Order of two Bloch levels at Y in a rectangular lattice with plane group p2mm

A particle in the infinite continuum has H = −∇² + V, with

V = −0.8 C₁ − 0.4 C₂
C₁ = cos x cos y
C₂ = cos x cos 2y

The coordinates are the phases bᵢ·r of the cell's reciprocal basis, so ∇² = ∂x² + 0.75∂y², with energies in units of ħ²b₁²/2m. Reciprocal vectors G = (h, j) have integer entries, and |G|² = h² + 0.75j².

At Bloch vector k = (0, 1/2), sector A is even under (x, y) → (−x, y), and odd under (−x, −y). Sector B is even under (−x, y) and (x, −y). Bound their lowest levels, E_A and E_B, and Δ = E_B − E_A.

Bounds are rounded outwards (lower ones down, upper ones up). Percentages and bounds on Δ come from the printed numbers.

Term by term, V ≥ v = −(0.8×1 + 0.4×1) = −1.2.

Sector A has symmetrized waves of kinetic energy 0.1875, 1.1875, 1.6875, …, of which nine are needed.

function | kinetic energy t | mean square
f₁ = sin(y/2) | 0.1875 | 1/2
f₂ = cos x sin(y/2) | 1.1875 | 1/4
f₃ = sin(3y/2) | 1.6875 | 1/2
f₄ = cos x sin(3y/2) | 2.6875 | 1/4
f₅ = cos 2x sin(y/2) | 4.1875 | 1/4
f₆ = sin(5y/2) | 4.6875 | 1/2
f₇ = cos 2x sin(3y/2) | 5.6875 | 1/4
f₈ = cos x sin(5y/2) | 5.6875 | 1/4
f₉ = cos 2x sin(5y/2) | 8.6875 | 1/4

C₁f₁ = −(1/2) f₂ + (1/2) f₄
C₂f₁ = −(1/2) f₄ + (1/2) f₈
Vf₁ = 0.4 f₂ − 0.2 f₄ − 0.2 f₈
C₁f₂ = −(1/4) f₁ + (1/4) f₃ − (1/4) f₅ + (1/4) f₇
C₂f₂ = −(1/4) f₃ + (1/4) f₆ − (1/4) f₇ + (1/4) f₉
Vf₂ = 0.2 f₁ − 0.1 f₃ + 0.2 f₅ − 0.1 f₆ − 0.1 f₇ − 0.1 f₉

So f₁ has energy θ = 0.1875, and squared couplings (after normalization) w₂ = 0.4²/2 = 0.08, w₄ = 0.2²/2 = 0.02 and w₈ = 0.2²/2 = 0.02. Orthogonal to f₁ and f₂, H ≥ t + v ≥ 1.6875 − 1.2 = 0.4875. So E = 0.09 is a lower bound if the Schur complement of H − E on f₁ and f₂ is nonnegative. Each other function lowers that by at most the product of its couplings over t + v − E, which leaves 1/2 × [[a, b], [b, c]], with
a = 0.0975 − 0.02/1.3975 − 0.02/4.3975 ≥ 0.0786
c = 0.54875 − 0.01/0.3975 − 0.02/2.8975 − 0.01/3.3975 − 0.005/4.3975 − 0.005/7.3975 ≥ 0.5119
b = 0.2
As a > 0 and ac ≥ b², E_A ≥ 0.09. From above, f₁ + u f₂ has energy (0.1875 + 0.4 u + 0.59375 u²)/(1 + 0.5 u²), and u = −0.37 gives E_A ≤ 0.114.

Sector B starts at t = 0.1875, 1.1875, 1.6875, …, of which nine are needed.

function | t | mean square
g₁ = cos(y/2) | 0.1875 | 1/2
g₂ = cos x cos(y/2) | 1.1875 | 1/4
g₃ = cos(3y/2) | 1.6875 | 1/2
g₄ = cos x cos(3y/2) | 2.6875 | 1/4
g₅ = cos 2x cos(y/2) | 4.1875 | 1/4
g₆ = cos(5y/2) | 4.6875 | 1/2
g₇ = cos 2x cos(3y/2) | 5.6875 | 1/4
g₈ = cos x cos(5y/2) | 5.6875 | 1/4
g₉ = cos 2x cos(5y/2) | 8.6875 | 1/4

C₁g₁ = (1/2) g₂ + (1/2) g₄
C₂g₁ = (1/2) g₄ + (1/2) g₈
Vg₁ = −0.4 g₂ − 0.6 g₄ − 0.2 g₈
C₁g₂ = (1/4) g₁ + (1/4) g₃ + (1/4) g₅ + (1/4) g₇
C₂g₂ = (1/4) g₃ + (1/4) g₆ + (1/4) g₇ + (1/4) g₉
Vg₂ = −0.2 g₁ − 0.3 g₃ − 0.2 g₅ − 0.1 g₆ − 0.3 g₇ − 0.1 g₉

Here θ = 0.1875, and w₂ = 0.4²/2 = 0.08, w₄ = 0.6²/2 = 0.18 and w₈ = 0.2²/2 = 0.02. Keeping g₁ and g₂, with E = −0.032 below 1.6875 − 1.2:
a = 0.2195 − 0.18/1.5195 − 0.02/4.5195 ≥ 0.0966
c = 0.60975 − 0.09/0.5195 − 0.02/3.0195 − 0.01/3.5195 − 0.045/4.5195 − 0.005/7.5195 ≥ 0.4164
b = −0.2
As a > 0 and ac ≥ b², E_B ≥ −0.032. From above, g₁ + u g₂ has energy (0.1875 − 0.4 u + 0.59375 u²)/(1 + 0.5 u²), and u = 0.37 gives E_B ≤ 0.114.

So far −0.146 ≤ Δ ≤ 0.024, which leaves the order open. Now let P project on a sector's n functions of least kinetic energy, listed above or not. Ritz's upper bound ignores the rest. Schur's lower bound keeps the couplings to them, but lowers V to −1.2 among them. Aronszajn's lowers W = V + 1.2 ≥ 0 to WP(PWP)⁻¹PW, and also bounds the second level, which Temple's inequality needs.

sector | n | Ritz (upper) | Schur | Aronszajn | Temple | (upper − best lower)/splitting | time
A | 1 | 0.19 | −0.22 | −0.18 | −0.40 | 539% | 4 ms
A | 3 | 0.113 | 0.093 | 0.093 | 0.074 | 29% | 3 ms
A | 8 | 0.100904 | 0.100833 | 0.100833 | 0.100375 | 0.10% | 4 ms
A | 18 | 0.10084235 | 0.10084201 | 0.10084201 | 0.10083697 | 0.00050% | 4 ms
B | 1 | 0.19 | −0.26 | −0.20 | −2.35 | 569% | 4 ms
B | 3 | 0.11 | −0.02 | −0.01 | −0.14 | 175% | 3 ms
B | 8 | 0.03283 | 0.03216 | 0.03218 | 0.02730 | 0.95% | 4 ms
B | 18 | 0.0322435 | 0.0322422 | 0.0322422 | 0.0322211 | 0.0019% | 4 ms

Hence −0.06860015 ≤ Δ ≤ −0.06859851, and B is lower. Among all the levels at this k (uncertified), E_A is band 2 and E_B is band 1.

First-order perturbation theory gives Δ = 0, missing the splitting. Second order gives 0.1875 − 0.08/1 − 0.02/2.5 − 0.02/5.5 ≈ 0.095864 for A, which is provably too low, by about 7.3% of |Δ|. For B it gives 0.1875 − 0.08/1 − 0.18/2.5 − 0.02/5.5 ≈ 0.031864, which is provably too low, by about 0.55% of |Δ|.

Against E_A ≈ 0.10084204 (from a more precise calculation), at n = 8 the Ritz value, 0.10090318, is 0.00006114 too high and the Schur bound, 0.10083332, is 0.00000872 too low. The omitted part of the state has mean kinetic energy 9.4 and mean potential −0.1 (uncertified), where the bound assumes −1.2. Giving every omitted function the least of their kinetic energies, 8.6875, makes the Schur bound 0.10082463, which multiplies its error by 2.0.